Delsarte–Yudin bounds for 38 particles on the sphere S⁵ with the attractive–repulsive power law r⁴ − 8r

N = 38 classical particles lie on the unit sphere in ℝ⁶, and r is the chord between two. The energy E sums r⁴ − 8r over all 703 pairs, and E₀ is its minimum. Particles may coincide.

Bounds are rounded outwards (lower ones down, upper ones up). Gaps and the slack on the trial come from the printed bounds, and shares of the slack are rounded so that they add up.

Write r⁴ − 8r as f(t), with t = x·y = 1 − r²/2. The zonal polynomials of S⁵ are P₁ = t, P₂ = (6t² − 1)/5, P₃ = (8t³ − 3t)/5, P₄ = (80t⁴ − 48t² + 3)/35, P₅ = (24t⁵ − 20t³ + 3t)/7, … By the addition theorem, each structure factor S_k = 1 + (1/19) Σ_pairs P_k(t) is a sum of squares. For h = Σ c_k P_k,
E = 722 c₀ − 19 h(1) + Σ_pairs (f − h) + 19 Σ_(k≥1) c_k S_k,
so E₀ ≥ 722 c₀ − 19 h(1) if h ≤ f and c₁, c₂, … ≥ 0. Numerically f = −6.37 − 1.98 P₁ + 4.88 P₂ + 0.772 P₃ + 0.477 P₄ + 0.328 P₅ + 0.241 P₆ + … The negative P₁ term rules out h = f.

Linear programs find h, and interval arithmetic proves h ≤ f. The dual optimum (uncertified) gives a particle w partners at each contact point t, and its first negative S_k shows the least degree worth trying next.
degree | t (w) with w ≥ 0.01 | f(t) | lower bound | next S_k ≤ −0.002 (k ≤ 14) | seconds
1 | 0.206 (37) | −7.56 | −5315 | S₂ = −4.5 | 0.02
2 | 0.38 (37) | −7.371 | −5183 | S₃ = −4.2 | 0.04
3 | 0.171 (28.9), 0.744 (8.1) | −7.552, −5.462 | −4986.7 | S₆ = −0.15 | 0.05
6 | 0.178 (29.4), 0.76 (7.6) | −7.555, −5.312 | −4986.5 | S₇ = −0.80 | 0.04
8 | 0.139 (26.4), 0.622 (8.2), 0.83 (2.4) | −7.533, −6.384, −4.549 | −4981.2 | – | 0.05

The best of 300 descents has, numerically, 12 kinds of site, with t from −0.355 to 0.726. Its S_k start 12, 1.2, 0.11, 0.54, 0.23, 0.27. Its verified energy gives −4981.2 ≤ E₀ ≤ −4895.6. Random positions average −4478.7, so the correlation energy (the amount that the upper bound saves) is 416.9. Relative to the correlation energy, the gap is 101% at degree 1, 69% at 2, 22% at 3, 22% at 6 and 21% at 8.

A short certificate is exactly
h = −6.967 + 2 P₂ + 2.7 P₃,
with h ≤ f proved on 16 subintervals. It has h(1) = −2.267 against f(1) = 0, so E₀ ≥ −4987.2. Its slack on the trial is 91.6. From unrounded values, the S_k supply 55.7% of that, including S₂ (49.3%) and S₃ (6.4%). The table shares out the rest, assigning the trial's pairs to the nearest local minimum of f − h.
t | P₂, P₃ | f | h | pairs | share of slack
0.171 | −0.165, −0.095 | −7.552 | −7.552 | 426 | 37.3%
0.743 | 0.462, 0.21 | −5.471 | −5.474 | 277 | 7.0%

The same h gives E₀ ≥ −3.4835N² + 1.1335N for every N.
N | lower | upper
36 | −4473.9 | −4391.7
37 | −4727.0 | −4640.2
38 | −4987.2 | −4895.6
39 | −5254.2 | −5157.9
40 | −5529 | −5427